Casimir bounds for spins 5/2 on an elongated square bipyramid

All 10 sites have spin s = 5/2. H = Σ J Sᵢ·Sⱼ over 20 bonds:
J = 1 on 1–2, 1–4, 1–5, 1–9, 2–3, 2–6, 2–9, 3–4, 3–7, 3–9, 4–8, 4–9, 5–6, 5–8, 5–10, 6–7, 6–10, 7–8, 7–10, 8–10
Bound E₀, the lowest of its 6.0×10⁷ energies, by splitting H into solvable pieces.

Bounds, including those in the coupled state's steps, are rounded outwards (lower ones down, upper ones up). Gaps, the slack and its shares come from the printed numbers.

If H is a sum of pieces, E₀ is at least the sum of their lowest eigenvalues. S(A) sums the spins on the sites A, so S(A)² = Σ s(s+1) + 2Σ Sᵢ·Sⱼ. Two such spins of sizes a and b, coupled to c (written a ⊗ b → c), have S(A)·S(B) = [c(c+1) − a(a+1) − b(b+1)]/2. Images are under the 16 symmetries generated by (1 2)(3 4)(5 6)(7 8), (1 4 3 2)(5 8 7 6) and (1 5)(2 6)(3 7)(4 8)(9 10).

Minimizing each bond, E₀ ≥ −20×(5/2)×(5/2 + 1) = −175. That would need S₁·S(2,4,5,9) = −4×8.75 = −35, below its minimum −27.5.

A star is a site with some of its neighbours. A linear program shares the couplings among stars:
  0.5 S₁·S(2,4,5,9) ≥ −0.5×(5/2)×(10 + 1) = −13.75 [8 images]
  0.5 S₉·S(1,2,3,4) ≥ −0.5×(5/2)×(10 + 1) = −13.75; likewise S₁₀·S(5,6,7,8)
Pairs in several pieces get their full J: 2×0.5 = 1 on 1–2, 1–5, 1–9 (and pairs equivalent by symmetry). So E₀ ≥ −8×13.75 − 2×13.75 = −137.5. No weights do better: ⟨Sᵢ·Sⱼ⟩ = −6.25 on 1–2, 1–4, 2–3, 3–4, 5–6, 5–8, 6–7, 7–8; −8.125 on 1–5, 2–6, 3–7, 4–8; −6.875 on 1–9, 2–9, 3–9, 4–9, 5–10, 6–10, 7–10, 8–10 obeys all such inequalities at this energy. But it makes S(1,2,9)² = 26.25 + 2×(−6.25 − 2×6.875) = −13.75, below its minimum 0.75.

Adding triangles:
  0.25 S₁·S(2,5) ≥ −0.25×(5/2)×(5 + 1) = −3.75 [16 images]
  0.25 S(1,2,9)² ≥ 0.25×(1/2)×(3/2) = 0.1875 [8 images]
Pairs in several pieces get their full J: 0.5 + 2×0.25 = 1 on 1–2; 4×0.25 = 1 on 1–5; 2×0.5 = 1 on 1–9 (and pairs equivalent by symmetry). Subtract the squares' s(s+1) terms, 6×8.75 = 52.5. So E₀ ≥ −16×3.75 + 8×0.1875 − 52.5 = −111. Bicliques such as S(1,3)·S(2,4,9) gain nothing.

S(A)², S(B)² and S(A)·S(B) commute, so mixed pieces are solvable too, bonded or not:
  0.5 S₁·S(2,4,5,9) + 0.085 S(2,4,5,9)² is least at 5/2 ⊗ 7 → 9/2: 0.5×(−20) + 0.085×56 = −5.24 [8 images]
  −0.17 S₁·S(6,8,10) + 0.04 S(6,8,10)² is least at 5/2 ⊗ 9/2 → 7: −0.17×11.25 + 0.04×24.75 = −0.9225 [8 images]
  −0.5 S₁·S₃ ≥ −0.5×(5/2)×(5/2) = −3.125; likewise S₂·S₄, S₅·S₇ and S₆·S₈
Pairs in several pieces get their full J: 2×0.5 = 1 on 1–2, 1–5; 2×0.17 + 2×0.08 − 0.5 = 0 on 1–3; 2×0.17 − 2×0.17 = 0 on 1–6; 0.5 + 2×0.17 + 2×0.08 = 1 on 1–9; 0.17 − 0.17 = 0 on 1–10 (and pairs equivalent by symmetry). Subtract the squares' s(s+1) terms, 3.68×8.75 = 32.2. So E₀ ≥ −8×5.24 − 8×0.9225 − 4×3.125 − 32.2 = −94.

Any state's mean energy bounds E₀ from above. A collinear state with 2, 4, 5, 7 down frustrates 1–9, 3–9, 6–10, 8–10 and gives −16×6.25 + 4×6.25 = −75. In a coupled state Sᵢ acts as gᵢS(A) (projection theorem), with g = 1 at first. Joining A to B adds the energy K times the product S(A)·S(B), where K = Σ J gᵢgⱼ over the bonds between them:
  Align S(2,4) to 5: g = 1/2.
  Align S(6,8) to 5: g = 1/2.
  S(6,8) with S₁₀, 5 ⊗ 5/2 → 11/2: product (35.75 − 30 − 8.75)/2 = −1.5, K = 2×1×(1/2) = 1, energy −1.5; g scales by (30 − 1.5)/35.75 = 114/143 and 29/143.
  S₁ with S(6,8,10), 5/2 ⊗ 11/2 → 8: product (72 − 8.75 − 35.75)/2 = 13.75, K = 0, energy 0; g scales by (8.75 + 13.75)/72 = 5/16 and 11/16.
  S(1,6,8,10) with S₅, 8 ⊗ 5/2 → 11/2: product (35.75 − 72 − 8.75)/2 = −22.5, K = 1×(5/16) + 2×1×(57/208) + 1×(29/208) = 1, energy −22.5; g scales by (72 − 22.5)/35.75 = 18/13 and −5/13.
  S(2,4) with S₉, 5 ⊗ 5/2 → 11/2: product (35.75 − 30 − 8.75)/2 = −1.5, K = 2×1×(1/2) = 1, energy −1.5; g scales by (30 − 1.5)/35.75 = 114/143 and 29/143.
  S(2,4,9) with S₇, 11/2 ⊗ 5/2 → 8: product (72 − 35.75 − 8.75)/2 = 13.75, K = 0, energy 0; g scales by (35.75 + 13.75)/72 = 11/16 and 5/16.
  S(1,5,6,8,10) with S₃, 11/2 ⊗ 5/2 → 8: product (72 − 35.75 − 8.75)/2 = 13.75, K = 0, energy 0; g scales by (35.75 + 13.75)/72 = 11/16 and 5/16.
  S(1,3,5,6,8,10) with S(2,4,7,9), 8 ⊗ 8 → 0: product (0 − 72 − 72)/2 = −72, K > 0.86450, energy < −62.244.
So E₀ ≤ −2×1.5 − 22.5 − 62.244 = −87.744, with S = 0.

method | certified E₀ | relative gap to −91.811
20 bonds | ≥ −175.000 | 91%
+ 110 stars | ≥ −137.500 | 50%
+ 8 triangles | ≥ −111.000 | 21%
+ 18 bicliques | ≥ −111.000 | 21%
20 pieces as above | ≥ −94.000 | 2.4%
best mixed pieces found (0.2 s) | ≥ −93.870 | 2.2%
SDP, ⟨O†O⟩ ≥ 0 for O linear in the spins (8 moments, <0.1 s) | ≥ −113.751 | 24%
SDP, O quadratic (114 moments, 0.1 s) | ≥ −92.659 | 0.92%
collinear | ≤ −75.000 | 18%
coupled | ≤ −87.744 | 4.4%
matrix-product state (80 multiplets kept, S = 0, 2 s) | ≤ −91.811 | 0

Uncertified ⟨Sᵢ·Sⱼ⟩, averaged over images, in the matrix-product state (coupled state in brackets): −5.92 (−6.02) on 1–2, −6.88 (−6.09) on 1–5, −2.11 (−1.91) on 1–9. The last split's slack, −91.811 + 94 = 2.189, divides among its pieces by how far their means in that state (from unrounded correlations) exceed their minima:
piece | mean | minimum | share with images
0.5 S₁·S(2,4,5,9) + 0.085 S(2,4,5,9)² | −5.088 | −5.24 | 56%
−0.17 S₁·S(6,8,10) + 0.04 S(6,8,10)² | −0.838 | −0.9225 | 31%
−0.5 S₁·S₃ | −3.051 | −3.125 | 14%
Rounding makes the shares total 101%.